Moment hierarchy for a compass-type model on the bond-decorated quartz net, K = (1, 1)

Spins 1/2 with Pauli matrices σ = (X, Y, Z) sit on the infinite quartz net with an extra site on every bond. Its 3D cell has nine sites (A1 to A3, B1 to B6), and B3(−1,−1,0) is B3 shifted by (−1,−1,0) cells. Each cell's twelve bonds form two symmetry classes:
class 1, K₁ = 1: x-bonds A1–B1, A2–B4, A3–B2; y-bonds A1–B6, A2–B3, A3–B5 (making three-site paths)
class 2, K₂ = 1: z-bonds A1–B2, A1–B3(−1,−1,0), A2–B1, A2–B5(1,0,−1), A3–B4(0,0,1), A3–B6(0,1,0) (making three-site paths)
H = Σ K σᵞᵢσᵞⱼ counts each bond once. Here γ is the bond's own axis. Bound the ground-state energy per site, e.

Bounds and proved ranges are rounded outwards (lower ends down, upper ends up). Gaps and percentages come from the printed numbers.

Let k₁, k₂ be the means of ⟨σᵞσᵞ⟩ over each class. Then e = (2/3)k₁ + (2/3)k₂. A symmetry that permutes the bonds' axes permutes X, Y and Z with them, by a rotation that includes time reversal if the permutation is odd. Squares give a first bound. Products are symmetrized, so that anticommuting strings cancel, and a string outside H is bounded by ±1.
Call A1 site 0 and B1, B6, B2, B3(−1,−1,0) sites 1 to 4, with T₁ = X₀X₁+Y₀Y₂ and T₂ = Z₀Z₃+Z₀Z₄. For V = 2.4 + T₁ + T₂,
  0 ≤ V² = 5.76 + 4.8 T₁ + 4.8 T₂ + T₁² + 2T₁T₂ + T₂².
On average T₁ = 2k₁, T₂ = 2k₂, T₁² = 2, T₁T₂ = 0 and T₂² ≤ 4, so 9.6 k₁ + 9.6 k₂ ≥ −11.76.
Multiplying by 5/72 gives e ≥ −0.8167.

Any state bounds e from above. These repeat a unit along the given cell vectors, perhaps with commuting or disjoint gates on top, so that interval arithmetic can evaluate them on the infinite lattice.
optimized unit | repeated by | e ≤
nine unentangled spins | (1,0,0) (0,1,0) (0,0,1) | −0.6666
nine spins with 12 commuting gates exp(−iθSᶻSᶻ), one a bond, in local axes | (1,0,0) (0,1,0) (0,0,1) | −0.7747
one 14-site and one 13-site cluster | (1,2,−1) (1,0,0) (0,1,1) | −0.7579
one 14-site and one 13-site cluster joined by five 4-site and two 3-site gates | (1,2,−1) (1,0,0) (0,1,1) | −0.7767

The matrix ⟨P†Q⟩ over any list of operators is positive semidefinite in every state. A ground state averaged over symmetries keeps its energy, so entries can be equated under translations and 6 point operations, and many vanish or coincide by spin symmetries and time reversal. Optimizing over the remaining entries, or moments, is a semidefinite program, whose dual certificate is verified in interval arithmetic. Lists are centred on A1 and B1, with 1 included, and reach is the sum of an operator's sites' distances from the centre, in bonds. For example, with A1, B1, B6, B2 as sites 0 to 3, the matrix's real part includes
P \ Q | X₀ | X₁ | iY₀Z₃ | iZ₀Y₂
X₀ | 1 | k₁ | −k₂ | k₁
X₁ | k₁ | 1 | 0 | 0
iY₀Z₃ | −k₂ | 0 | 1 | 0
iZ₀Y₂ | k₁ | 0 | 0 | 1

rung | operators added (how many at each centre) | moments | e ≥ | relative gap to −0.7767 | uncertified k₁, k₂ | seconds
1 | X, Y, Z to reach 1 (15+9); H's own bond strings to reach 1 (4+2) | 3 | −0.8165 | 5.1% | −0.41, −0.82 | <0.1
2 | X, Y, Z to reach 8 (705+741); H's own bond strings to reach 11 (104+104) | 816 | −0.8165 | 5.1% | −0.41, −0.82 | 0.7
3 | other Pauli strings on bonds to reach 15 (2176+2176) | 822 | −0.8039 | 3.5% | −0.39, −0.82 | 0.7
4 | products of spins two steps apart to reach 8 (738+657) | 1089 | −0.7998 | 3.0% | −0.39, −0.81 | 1
5 | three-spin products to reach 8 (918+513) | 1325 | −0.7811 | 0.57% | −0.35, −0.82 | 2
6 | H's own bond strings to reach 15 (272+272); products of spins two steps apart to reach 14 (4140+3483); three-spin products to reach 14 (3186+1971) | 4143 | −0.7807 | 0.51% | −0.35, −0.83 | 68
Three-spin products live on connected triples.

Starting from rung 5's −0.7811, each group of operators is either dropped or extended by one shell, and the extensions' gains were used to choose rung 6:
operators | e ≥ if dropped | next reach (how many) | moments | e ≥ if extended
X, Y, Z | −0.7811 | not run | – | –
H's own bond strings | −0.7833 | 13 (188+152) | 1917 | −0.7810
other Pauli strings on bonds | −0.7811 | not run | – | –
products of spins two steps apart | −0.7816 | 10 (1440+1170) | 1433 | −0.7811
three-spin products | −0.7998 | 9 (1242+999) | 1501 | −0.7810
Dropping three-spin products costs most, 0.0187 or 425% of that rung's gap. Adding other Pauli strings on bonds gained 0.0126 at first, but none of that is lost by dropping them now.

Rung 6 raises the −0.8167 worked out above to −0.7807, with a separate certificate that isn't printed. So −0.7807 ≤ e ≤ −0.7767, which is 0.1101 to 0.1141 below the unentangled state's −0.6666. Diagonalizing 9 sites with periods (1,0,0) (0,1,0) (0,0,1) gives an uncertified −0.7798. Minimizing and maximizing a mean under rung 5 and e ≤ −0.7767 bounds it too.
symmetry-averaged mean | rung 6, uncertified | best trial state | proved range
k₁ | −0.346 | −0.327 | −0.413 to −0.279
k₂ | −0.825 | −0.839 | −0.886 to −0.752

At other values of K₂, rung 5 and a state with commuting gates, its repeating unit and angles chosen afresh for each row, give these bounds, beside the rung's uncertified means:
K₂ | e ≥ | e ≤ | relative gap | k₁ | k₂
0.25 | −0.4906 | −0.4832 | 1.5% | −0.68 | −0.24
0.5 | −0.5515 | −0.5187 | 6.3% | −0.58 | −0.49
0.75 | −0.6527 | −0.6411 | 1.8% | −0.45 | −0.70
1.25 | −0.9243 | −0.9206 | 0.40% | −0.28 | −0.89
1.5 | −1.0754 | −1.0731 | 0.21% | −0.23 | −0.92
2 | −1.3895 | −1.3885 | 0.072% | −0.17 | −0.96